Three lower bounds compared for a Coulomb-plus-quadratic potential in five dimensions

A particle in five dimensions has H = −∇² + V with V = r²/2 − 2/r (ħ²/2m = 1). E₀ is its lowest energy. Bound E₀ by a solvable potential, by a factorization and by Temple's inequality.

Bounds are rounded outwards (lower ones down, upper ones up), and energy variances are rounded up. Gaps, percentages and ratios of misses come from the rounded numbers as printed.

The ground state has no node, so work among radial states. Here ∇²ψ = ψ″ + 4ψ′/r, with weight r⁴.

The isotonic potential V₀ = 49r²/100 − 5/(4r²) has levels eₙ = (7/10)(4n + 4). Since
  r²(V − V₀ + 4/5) = r⁴/100 + 4r²/5 − 2r + 5/4 = (4/5)(r − 5/4)² + r⁴/100 ≥ 0
min–max gives E₀ ≥ 14/5 − 4/5 = 2.

For real W(r), integrating ‖ψ′ + Wψ‖² by parts gives H = A†A + U, with A = d/dr + W and U = V + div W − W², where div W = W′ + 4W/r (it is enough to treat ψ that vanish near r = 0). As A†A ≥ 0, E₀ ≥ inf U, and a number lies under U if the difference can be written with no negative term. With W = br + a, U = (1/2 − b²)r² − 2abr + 5b − a² + (4a − 2)/r, and inf U is largest near a = 0.500 and b = 0.575. For W = 7r/12 + 1/2,
  div W = 35/12 + 2/r and W² = 49r²/144 + 7r/12 + 1/4
  U = 23r²/144 − 7r/12 + 8/3
  U − 32/15 = 23r²/144 − 7r/12 + 8/15 = (23/144)(r − 42/23)² + 1/1380 ≥ 0
so E₀ ≥ 32/15 > 2.133.

Let E₁ be the next level in this sector. With the same comparison to V₀ = 49r²/100 − 5/(4r²), min–max gives E₁ ≥ 28/5 − 4/5 = 24/5. If E₁ ≥ ρ, then (H − E₀)(H − ρ) ≥ 0, so a state of mean energy η < ρ and variance σ² gives Temple's bounds η − σ²/(ρ − η) ≤ E₀ ≤ η.

For ψ = (1 + 2r)φ with φ = e^(−2r), (H − 2)ψ = (r³ + r²/2 − 12r + 14 − 2/r)φ. Averaging over the normalized φ², ⟨rⁿ⁺¹⟩/⟨rⁿ⟩ = (n + 5)/4, so ⟨1/r²⟩ = 4/3, ⟨1/r⟩ = 1, ⟨r⟩ = 5/4, ⟨r²⟩ = 15/8, ⟨r³⟩ = 105/32, ⟨r⁴⟩ = 105/16, ⟨r⁵⟩ = 945/64 and ⟨r⁶⟩ = 4725/128. Then
  ‖ψ‖² = ⟨4r² + 4r + 1⟩ = 15/2 + 5 + 1 = 27/2
  (ψ, (H − 2)ψ) = ⟨2r⁴ + 2r³ − 47r²/2 + 16r + 10 − 2/r⟩ = 105/8 + 105/16 − 705/16 + 20 + 10 − 2 = 29/8
  ‖(H − 2)ψ‖² = ⟨r⁶ + r⁵ − 95r⁴/4 + 16r³ + 154r² − 338r + 244 − 56/r + 4/r²⟩ = 4725/128 + 945/64 − 9975/64 + 105/2 + 1155/4 − 845/2 + 244 − 56 + 16/3 = 3035/384
so η = 2 + (29/8)/(27/2) = 245/108 and σ² = (3035/384)/(27/2) − (29/108)² < 0.514. Thus E₀ ≥ 245/108 − 0.514/(24/5 − 245/108) > 2.065.

So 2.133 ≤ E₀ ≤ 2.269, a gap of 6.3% of the kinetic energy (2.17). Numerically (uncertified) E₀ ≈ 2.1917. On the same scale the lower bounds 2.000, 2.133 and 2.065 miss it by 8.8%, 2.7% and 5.8%, and the upper by 3.6%. Here the factorization comes 0.1267/0.0587 ≈ 2.2 times closer than Temple's inequality.